Bounds on BeHeH⁵⁺ (isosceles triangle with apex angle 120°, R = 0.6 bohr) carried over from other molecules

Two electrons move in the continuum around fixed nuclei: Be and He are each a distance R from H, at an angle of 120°, where R = 0.6. In atomic units Ĥ = h₁ + h₂ + 1/r₁₂, with h = −∇²/2 − 4/r_Be − 1/r_H − 2/r_He. Energies omit the nuclear repulsion, 2/0.6 + 4/0.6 + 8/1.0392 ≈ 17.698. The point group is Cs, with Be at (0.37, 0, 0), H at (−0.18, −0.24, 0) and He at (−0.66, 0.12, 0). How well do certified results for other charges and sizes bound the energy E of its lowest singlet and triplet, with no new integral?

Bounds are rounded outwards (lower ones down, upper ones up), with L/κ and its weighted sum rounded down and the cost of missing charge up. Percentages come from the printed numbers.

Let another molecule have the certified lower bound L, and fit on some of these centres when enlarged κ times. Scaling gives κT − ΣZ/r + 1/r₁₂ ≥ L/κ with its charges Z, where T is the kinetic energy. From a library of solved molecules of comparable charge and size, a linear program picks some, with weights w that use no more repulsion than Ĥ has (Σw ≤ 1), and leave a share t = 1 − Σwκ ≥ 0 of T. If charges totalling z are missing once w is rounded down, they and tT are bounded like a hydrogenic atom, which costs z²/t for singlets and 5z²/(8t) for triplets. Then E is at least Σ wL/κ less that cost. Each row names a molecule, its charges and the centres that it is put on, and κ is the first two centres' distance here over that in the molecule (rounded up if irrational).

singlets of diatomics | L | κ | Z at Be | Z at H | Z at He | L/κ | w
Li₂⁴⁺ (3, 3) on Be, He | −13.512 | 1.03923/1.25 ≈ 0.83139 | 3 | 0 | 3 | −16.253 | 0.097
BeLi⁵⁺ (4, 3) on Be, H | −26.769 | 0.6/0.5 = 1.2 | 4 | 3 | 0 | −22.308 | 0.333
BeLi⁵⁺ (4, 3) on Be, He | −18.705 | 1.03923/1.25 ≈ 0.83139 | 4 | 0 | 3 | −22.499 | 0.471
BLi⁶⁺ (5, 3) on Be, He | −29.883 | 1.03923/0.8 ≈ 1.29904 | 5 | 0 | 3 | −23.004 | 0.097
weighted sum |  | 0.9978364 | 3.992 | 0.999 | 1.995 | −21.8336 | 0.998

With z = 0.008 + 0.001 + 0.005 and t = 0.0021636, E ≥ −21.8336 − 0.0906 = −21.9242.

singlets of up to three centres | L | κ | Z at Be | Z at H | Z at He | L/κ | w
LiH₂³⁺ (3, 1, 1) on Be, H, He | −11.369 | 0.6/0.8 = 0.75 | 3 | 1 | 1 | −15.159 | 0.196
LiHeH⁴⁺ (3, 1, 2) on Be, H, He | −13.134 | 0.6/0.8 = 0.75 | 3 | 1 | 2 | −17.512 | 0.535
CLi⁷⁺ (6, 3) on Be, H | −48.090 | 0.6/0.4 = 1.5 | 6 | 3 | 0 | −32.060 | 0.071
NBe⁹⁺ (7, 4) on Be, H | −72.820 | 0.6/0.3 = 2 | 7 | 4 | 0 | −36.410 | 0.013
NBe⁹⁺ (7, 4) on Be, He | −58.569 | 1.03923/0.6 ≈ 1.73206 | 7 | 0 | 4 | −33.815 | 0.183
weighted sum |  | 0.99771698 | 3.991 | 0.996 | 1.998 | −21.2779 | 0.998

With z = 0.009 + 0.004 + 0.002 and t = 0.00228302, E ≥ −21.2779 − 0.0986 = −21.3765. From above, the library's best singlet trial function for this shape, that of LiH₂³⁺ (3, 1, 1) on Be, H, He, with κ = 0.75, has T ≤ 7.415, 1/r₁₂ ≤ 1.570 and Σ1/r ≥ 5.304 at Be, 2.805 at H and 1.634 at He, so E ≤ 7.415/0.75² + (1.570 − 4·5.304 − 2.805 − 2·1.634)/0.75 ≤ −21.109.

triplets of diatomics | L | κ | Z at Be | Z at H | Z at He | L/κ | w
LiHe³⁺ (3, 2) on Be, He | −9.062 | 1.03923/1.5 ≈ 0.69283 | 3 | 0 | 2 | −13.080 | 0.545
BeLi⁵⁺ (4, 3) on Be, He | −17.246 | 1.03923/1.25 ≈ 0.83139 | 4 | 0 | 3 | −20.744 | 0.132
B₂⁸⁺ (5, 5) on Be, H | −42.280 | 0.6/0.4 = 1.5 | 5 | 5 | 0 | −28.187 | 0.2
CB⁹⁺ (6, 5) on Be, He | −46.157 | 1.03923/0.6 ≈ 1.73206 | 6 | 0 | 5 | −26.649 | 0.022
NBe⁹⁺ (7, 4) on Be, He | −48.038 | 1.03923/0.6 ≈ 1.73206 | 7 | 0 | 4 | −27.735 | 0.1
weighted sum |  | 0.99864715 | 3.995 | 1 | 1.996 | −18.8640 | 0.999

With z = 0.005 + 0.004 and t = 0.00135285, E ≥ −18.8640 − 0.0375 = −18.9015.

triplets of up to three centres | L | κ | Z at Be | Z at H | Z at He | L/κ | w
LiH₂³⁺ (3, 1, 1) on Be, H, He | −9.221 | 0.6/0.8 = 0.75 | 3 | 1 | 1 | −12.295 | 0.267
LiHeH⁴⁺ (3, 1, 2) on Be, H, He | −11.776 | 0.6/0.8 = 0.75 | 3 | 1 | 2 | −15.702 | 0.232
LiHeH⁴⁺ (3, 2, 1) on Be, H, He | −12.307 | 0.6/0.8 = 0.75 | 3 | 2 | 1 | −16.410 | 0.232
LiHe₂⁵⁺ (3, 2, 2) on Be, H, He | −16.525 | 0.6/0.6 = 1 | 3 | 2 | 2 | −16.525 | 0.017
NBe⁹⁺ (7, 4) on Be, He | −48.038 | 1.03923/0.6 ≈ 1.73206 | 7 | 0 | 4 | −27.735 | 0.25
weighted sum |  | 0.998265 | 3.994 | 0.997 | 1.997 | −17.9475 | 0.998

With z = 0.006 + 0.003 + 0.003 and t = 0.001735, E ≥ −17.9475 − 0.0519 = −17.9994. From above, the library's best triplet trial function for this shape, that of LiH₂³⁺ (3, 1, 1) on Be, H, He, with κ = 0.75, has T ≤ 6.871, 1/r₁₂ ≤ 0.787 and Σ1/r ≥ 3.974 at Be, 2.725 at H and 2.228 at He, so E ≤ 6.871/0.75² + (0.787 − 4·3.974 − 2.725 − 2·2.228)/0.75 ≤ −17.504.

Solving this system directly shows the losses. In brackets is each bound's distance from the direct upper bound, relative to the ionization energy (the ion's ground energy, from a separate trial function, less this level's upper bound: −11.719 + 21.146 = 9.427 for ¹A′, −11.719 + 17.660 = 5.941 for ³A′):

spin | direct enclosure | direct, without electron repulsion | carried lower bounds | carried upper bound
singlet | [−21.1462850, −21.1462271] | −23.468 (25%) | −21.9242 (8.3%), −21.3765 (2.4%) | −21.109 (0.39%)
triplet | [−17.660577, −17.660339] | −18.736 (18%) | −18.9015 (21%), −17.9994 (5.7%) | −17.504 (2.6%)

The carried bounds alone put the triplet at least 3.1096 above the singlet.